Enclosing the natural occupation numbers of HgCl₂

HgCl₂ is linear, in the order Cl–Hg–Cl along z. It has Cl–Hg = 2.31 Å. Ĥ is the Coulomb Hamiltonian of 12 electrons (42 more are frozen) in 9 orbitals: 7σg² 6σu² 3πu⁴ 3πg⁴ of Hartree–Fock (RHF) in def2-TZVP (whose core potential replaces a further 60 electrons, not counted in the labels), and the span of their 3 most occupied MP2 natural virtuals. Its rounded integrals define a finite-basis problem, not the continuum one. Energies are in mEh, with totals counted from E(RHF) = −1071.621 Eh. The Fock levels are 7σg −511, 6σu −479, 3πu −468, 3πg −446, 8σg 207 and 4πu 461. Percentages are uncertified weights of vectors in excitations i → a of the RHF determinant (only the largest are listed).

ψ is the lowest of 362 ¹Ag states (in D₂h), and n₁ ≥ … ≥ n₉ are the eigenvalues of its spin-summed one-electron density matrix. Given sharp floors L under its energy and β under the next level, bound them from the energies E and occupations of trial states φ: the normalized Møller–Plesset wavefunctions through a given order. Bounds are rounded outwards. Widths are taken from the printed bounds; other table entries, intermediate steps and diagnostics use unrounded values.

As an exception, sums of occupations come from their rounded bounds. The margin (±) from Weyl's inequality is rounded up.

The second ¹Ag level (89% 7σg → 8σg), rounded down, is β = 465. A verified Cholesky factorization of Ĥ − β plus a rank-one term proves that only ψ lies below it (this step needs the whole matrix, and is not timed below). A converged Temple bound gives L ≈ −26.6814. By Eckart, the angle between φ and ψ has sin²θ ≤ (E − L)/(β − L). Half of any orbital's occupation is a probability, sin²α, and no measurement separates two states by more than their angle, so α moves by at most θ. By min–max this holds for each n_k.

Order 1 lies 1.1628 above L, so θ ≤ arcsin √(1.1628/491.681) < 0.04866. Its n₇ = 0.0137 has α = 0.0828, so ψ's lies between 2 sin²(0.0828 − θ) and 2 sin²(0.0828 + θ), in [0.002, 0.035]. Its n₆ = 1.99076 has α = 1.5028, so ψ's lies between 2 sin²(1.5028 − θ) and 2 sin²(1.5028 + θ), in [1.972, 2]. Weyl's inequality with the trace distance gives only n₇ = 0.0137 ± 0.0973, which does not even prove it positive. The last column divides by the uncertified true n₇ = 0.0185.
φ | dimension | ms to find φ | E − L | θ ≤ | true θ (uncertified) | n₆ of φ | of ψ | n₇ of φ | of ψ | width/n₇
RHF | 1 | <0.1 | 26.7 | 0.236 | 0.14 | 2 | [1.891, 2] | 0 | [0, 0.109] | 5.9
order 1 | 34 | 0.2 | 1.16 | 0.0487 | 0.029 | 1.9908 | [1.972, 2] | 0.0137 | [0.002, 0.035] | 1.8
order 2 | 249 | 0.3 | 0.0785 | 0.0127 | 0.0072 | 1.9881 | [1.9839, 1.9917] | 0.0171 | [0.0127, 0.0221] | 0.51
order 3 | 362 | 0.4 | 0.00669 | 0.00369 | 0.0022 | 1.9872 | [1.9859, 1.9884] | 0.0182 | [0.0168, 0.0197] | 0.16
order 4 | 362 | 0.5 | 0.000615 | 0.00112 | 0.00065 | 1.9870 | [1.98663, 1.98736] | 0.0184 | [0.01794, 0.01880] | 0.046

With order 4's θ ≤ 0.00112:
occupation | φ's natural orbital | in φ | α | in ψ
n₁, n₂ | 100% 3πu | 1.9962 | 1.5270 | [1.99595, 1.99636]
n₃, n₄ | 100% 3πg | 1.9954 | 1.5230 | [1.99522, 1.99565]
n₅ | 100% 7σg | 1.9929 | 1.5111 | [1.99260, 1.99314]
n₆ | 100% 6σu | 1.9870 | 1.4901 | [1.98663, 1.98736]
n₇ | 100% 8σg | 0.0184 | 0.0960 | [0.01794, 0.01880]
n₈, n₉ | 100% 4πu | 0.0093 | 0.0682 | [0.00898, 0.00960]

The weak occupations, from n₇ on, add up to [0.0359, 0.0380], while 12 less the others gives [0.0354, 0.0385]. Provably none lies between 0.02 and 1.98, a common rule for choosing active orbitals. Lowering L by 0.1 would widen n₇ to [0.013, 0.025], by 1 to [0.005, 0.040] and by 10 to [0, 0.111].